Levels of a potential that changes its power in two dimensions, bounded by its classical partition function

In the continuum in two dimensions, H = −∇² + V(r) (ħ = 1, mass ½), with V(r) = 4r⁴/(1 + r²). Bound the lowest level E for |m| = 0, 1, 2, 4, 5, 8 and 10, from integrals of the Boltzmann factor e^(−tV). Errors, in brackets, are relative to the kinetic energy.

Bounds are rounded outwards (lower ones down, upper ones up). Errors come from the printed numbers, unless stated otherwise.

Dividing out r^|m| makes each of these levels a ground state in D = 2 + 2|m| dimensions. There the classical partition function is Z = cJ/t^(D/2), with J = ∫r^(D−1) e^(−tV) dr and c = 2^(1−D)/Γ(D/2). Golden–Thompson gives e^(−tE) ≤ Z for every t (Symanzik's bound). One can instead bound the kinetic energy by the density's entropy (log-Sobolev), and then use Gibbs' variational principle. That raises the bound to E ≥ (D ln(e/2) − ln Z)/t, which is exact for an oscillator. For comparison, Hardy's inequality gives E ≥ min[V + 0.25(D − 2)²/r²]. From above, ψ = e^(−tV/2) has the energy ⟨V⟩ + 0.25t²⟨V′²⟩, where V′ = 8r³(2 + r²)/(1 + r²)². Integrals are enclosed in interval arithmetic, and errors are measured from the middle of a validated node count's interval.

For m = 0, D = 2, c = 1/2 and 2.8256 < E < 2.8257, with a kinetic energy near 1.68.
- Symanzik, at t = 0.85: J ≈ 0.3266 and ln Z ≈ −1.650, so E ≥ 1.94 (53%).
- Log-Sobolev, at t = 0.6: J ≈ 0.41129, so tE is at least about 0.6137 + 1.0708, and E ≥ 2.807 (1.1%). Numerically, Gibbs' step causes 77% of the unrounded error.
- The trial state, at t = 0.57: ⟨V⟩ ≈ 1.1917 and ⟨V′²⟩ ≈ 20.9176, so E ≤ 2.891 (3.9%).

The log-Sobolev bound in the other sectors:
|m| | c | t | J | ln Z | lower
1 | 1/8 | 0.56 | 0.27329 | −2.2170 | 6.150 (0.44%)
2 | 1/64 | 0.54 | 0.33133 | −3.4150 | 9.733 (0.20%)
4 | 1/12288 | 0.52 | 1.28635 | −5.89494 | 17.2374 (0.050%)
5 | 1/245760 | 0.516 | 3.48151 | −7.19475 | 21.0794 (0.029%)
8 | 1/5284823040 | 0.509 | 172.5012 | −11.159935 | 32.7765 (0.0074%)
10 | 1/7610145177600 | 0.506 | 4219.699 | −13.819580 | 40.65284 (0.0031%)

The other two lower bounds, the trial state's upper bound, and the true level with its uncertified kinetic energy:
|m| | Hardy | Symanzik | trial state | E between | ⟨T⟩
1 | 2.56 (101%) | 4.28 (53%) | 6.220 (1.5%) | 6.1658 and 6.1659 | 3.58
2 | 5.93 (68%) | 6.82 (52%) | 9.782 (0.68%) | 9.7440 and 9.7441 | 5.57
4 | 13.30 (41%) | 12.20 (53%) | 17.260 (0.19%) | 17.24222 and 17.24223 | 9.60
5 | 17.1 (34%) | 14.9 (53%) | 21.095 (0.11%) | 21.08272 and 21.08273 | 11.6
8 | 28.7 (23%) | 23.4 (53%) | 32.7822 (0.025%) | 32.77780 and 32.77781 | 17.7
10 | 36.6 (19%) | 29.2 (53%) | 40.6559 (0.011%) | 40.653523 and 40.653524 | 21.7

Hardy beats Symanzik for |m| = 4, 5, 8 and 10, but never beats log-Sobolev here.